Certifying the spin gap of a star with 5 arms in the attractive Hubbard model

The six sites have one orbital each, and the five bonds are 1–2, 1–3, 1–4, 1–5 and 1–6. The Hamiltonian is H = −t Σ hᵢⱼ + U Σ nᵢ↑nᵢ↓, where hᵢⱼ = Σσ (c†ᵢσ cⱼσ + h.c.) hops along a bond. Here t = 1 and U = −2, so energies are in units of t.

For three electrons in this finite lattice model, E(S) is the lowest energy with total spin S. Which spin lies lowest, and by how much?

Bounds are rounded outwards (lower ones down, upper ones up). Gaps and percentages come from the rounded numbers.

The one-electron levels are ±2.236 and 0 (four times), so three free electrons leave an open shell, with one in the four orbitals at 0.

S | multiplets | free electrons | E(S) ≤ (numerical eigenvector)
1/2 | 70 | −4.47 | −5.517
3/2 | 20 | −2.24 | −2.236

The trial states suggest Δ = E(3/2) − E(1/2) ≈ 3.281, but a positive lower bound on Δ needs a lower bound on E(3/2) above −5.517. We minimize ⟨H⟩ over moments for which ⟨A†B⟩ is a positive semidefinite matrix, and verify the dual solution in interval arithmetic. The sector enters as ⟨A†Z⟩ = 0 for Z = Σnᵢ − 3 and the total Sᶻ − S and S⁺, which annihilate a multiplet's top state. Operators that lead to an impossible sector are set to annihilate the state. Moments are averaged over the 120 permutations of the sites that preserve H. Rung 0 draws A and B from 1, cᵢσ, nᵢ, nᵢ↑nᵢ↓, cᵢ↑cᵢ↓ and the spins Sᵢ, and each later rung adds a family, all together with adjoints, spin-rotated images and i ↔ j.

rung | added | moments | seconds | E(1/2) ≥ | E(3/2) ≥ | Δ ≥ | Δ ≤
0 | – | 29 and 29 | 0.09 | −6.473 | −2.237 | 3.280 | 4.237
1 | nᵢ↓cᵢ↑ on the 6 sites | 39 and 39 | 0.1 | −5.562 | −2.237 | 3.280 | 3.326
2 | c†ⱼ↓cᵢ↑cᵢ↓ on the 5 bonds | 52 and 52 | 0.1 | −5.546 | −2.237 | 3.280 | 3.310

Rung 0 is the first to prove Δ > 0, and the last bracket is 0.91% as wide as the expected gap. So the ground state is a doublet, and these bounds put every other spin at least 3.280 higher. Here the sectors are small enough for verified Cholesky factorizations of H − E. With the numerical eigenvectors they give −5.5175 ≤ E(1/2) ≤ −5.5174 and −2.2361 ≤ E(3/2) ≤ −2.2360, so 3.2813 ≤ Δ ≤ 3.2815. The differences of each rung's two lower bounds, 3.325 and 3.309 from rung 1 on, are only estimates. At rung 2, a rotation-invariant mixture with only ⟨S²⟩ ≥ 15/4 has 29 moments and gives E(3/2) ≥ −6.289, a loss of 4.052. Keeping Sᶻ = 3/2 but dropping the condition on S⁺ gives −2.237, with no loss at these digits.

Some uncertified moments at rung 2, beside the symmetry-averaged trial states', are:

moment | S = 1/2, optimum | S = 1/2, trial | S = 3/2, optimum | S = 3/2, trial
⟨Sᶻ₁⟩ | 0.052 | 0.045 | 0.250 | 0.250
⟨Sᶻ₂⟩ | 0.090 | 0.091 | 0.250 | 0.250
⟨h₁₂⟩ | 0.840 | 0.845 | 0.447 | 0.447
electrons per orbital at −2.236 | 1.895 | 1.909 | 1.000 | 1.000
electrons per orbital at 0.000 | 0.272 | 0.268 | 0.500 | 0.500
electrons per orbital at 2.236 | 0.018 | 0.020 | 0.000 | 0.000

For other values of U the first rungs give these lower bounds on Δ.

U | E(1/2) ≤ | E(3/2) ≤ | difference | rung 1 | rung 2
−8 | −10.630 | −2.236 | 8.394 | 8.393 | 8.393
1 | −4.125 | −2.236 | 1.889 | 1.888 | 1.888
2 | −3.867 | −2.236 | 1.631 | 1.630 | 1.630
4 | −3.529 | −2.236 | 1.293 | 1.292 | 1.292
8 | −3.197 | −2.236 | 0.961 | 0.960 | 0.960
16 | −2.953 | −2.236 | 0.717 | 0.716 | 0.716